Inner projections for two electrons on a sphere around a magnetic monopole, with screened Coulomb repulsion

Two electrons on a sphere that is pierced evenly by three flux quanta have H = ½(π₁² + π₂²) + V, with V = 30/(0.25r + r³) along the chord r, for unit radius. The π are kinetic momenta, every Landau level is kept, and there is no Zeeman term. E is the lowest level with total angular momentum 0, whose states are spatially antisymmetric.

Bounds are rounded outwards (lower ones down, upper ones up). Gaps come from the printed numbers.

Write the state as f(r) times the free state in the lowest Landau level. On f, H = 3/2 + K + V, and means ⟨…⟩ have the weight r⁷ on [0, 2]. Here Krᵏ = ¼k(k + 8) rᵏ − k(k + 6) rᵏ⁻², so Kr = −7/r + (9/4)r and Kr² = −16 + 5r². Its levels are 0, 5, 12, … ⟨Krᵏ⟩ = 0 and ⟨r⟩ = 16/9 give ⟨r⁻¹⟩ = 4/7, ⟨r²⟩ = 16/5, ⟨r³⟩ = 64/11, ⟨r⁴⟩ = 32/3, ⟨r⁵⟩ = 256/13, ⟨r⁶⟩ = 256/7 and ⟨r⁷⟩ = 1024/15.

Schwarz's inequality gives V ≥ |g⟩⟨g|/⟨g²/V⟩ for any g. Choosing g = (K − ε)f makes this weaker repulsion solvable: it lifts as many of K's levels above ε as the quadratic form G = ⟨fg⟩ + ⟨g²/V⟩ has negative directions. Try f = 1 + (120/7)r, with Kf = −120/r + (270/7)r and 1/V = (0.25r + r³)/30:
⟨f²⟩ = ⟨1 + (240/7)r + (14400/49)r²⟩ = 1 + 1280/21 + 46080/49 = 147347/147
⟨f Kf⟩ = ⟨−120/r − 14400/7 + (270/7)r + (32400/49)r²⟩ = −480/7 − 14400/7 + 480/7 + 103680/49 = 2880/49
⟨(0.25r + r³)f²⟩ = ⟨(1/4)r + (60/7)r² + (3649/49)r³ + (240/7)r⁴ + (14400/49)r⁵⟩ = 4/9 + 192/7 + 233536/539 + 2560/7 + 3686400/637 = 59585444/9009
⟨(0.25r + r³)f Kf⟩ = ⟨−30 − (3600/7)r − (1545/14)r² − (92700/49)r³ + (270/7)r⁴ + (32400/49)r⁵⟩ = 161302/143
⟨(0.25r + r³)(Kf)²⟩ = ⟨3600/r + (84600/7)r − (435375/49)r³ + (72900/49)r⁵⟩ = 14400/7 + 150400/7 − 27864000/539 + 18662400/637 = 1145600/1001.
So G ≈ 96.9240 − 1077.56ε + 220.466ε², negative from 0.092 to 4.796. Hence E − 3/2 ≥ 4.795.

At ε = 4.805, one level must be lifted:
f = 1 − 3.3r + 3.5r²
g = 23.1/r − 60.805 + 8.4315r + 0.6825r²
⟨fg⟩ ≈ ⟨23.1/r − 137.035 + 289.938r − 239.95895r² + 27.258r³ + 2.38875r⁴⟩ ≈ −192.1863
⟨g²/V⟩ ≈ ⟨4.44675/r − 23.409925 + 51.843528r − 101.92156r² + 136.12687r³ − 33.031532r⁴ − 0.39307271r⁵ + 0.38363325r⁶ + 0.015526875r⁷⟩ ≈ 192.1724.
G ≈ −0.0139 < 0, so E − 3/2 ≥ 4.805. Bazley's projection on 1, 2, 4, 8 and 16 of K's eigenfunctions gives 4.790, 4.8042, 4.805302, 4.805329461 and 4.805329472.

Building f from the first n of 1, r, r², …, with Rayleigh–Ritz in the same, encloses E − 3/2. Gaps are relative to V's shift of this level, about 4.81.
n | lower | upper | gap | time
2 | 4.796 | 4.828 | 0.67% | 50 ms
3 | 4.8053259 | 4.8053330 | 0.00015% | 10 ms
4 | 4.8053265 | 4.8053329 | 0.00013% | 20 ms
6 | 4.805329446 | 4.805329484 | 7.9×10⁻⁷% | 20 ms
So, with Bazley's lower bound, 6.305329472 ≤ E ≤ 6.305329484.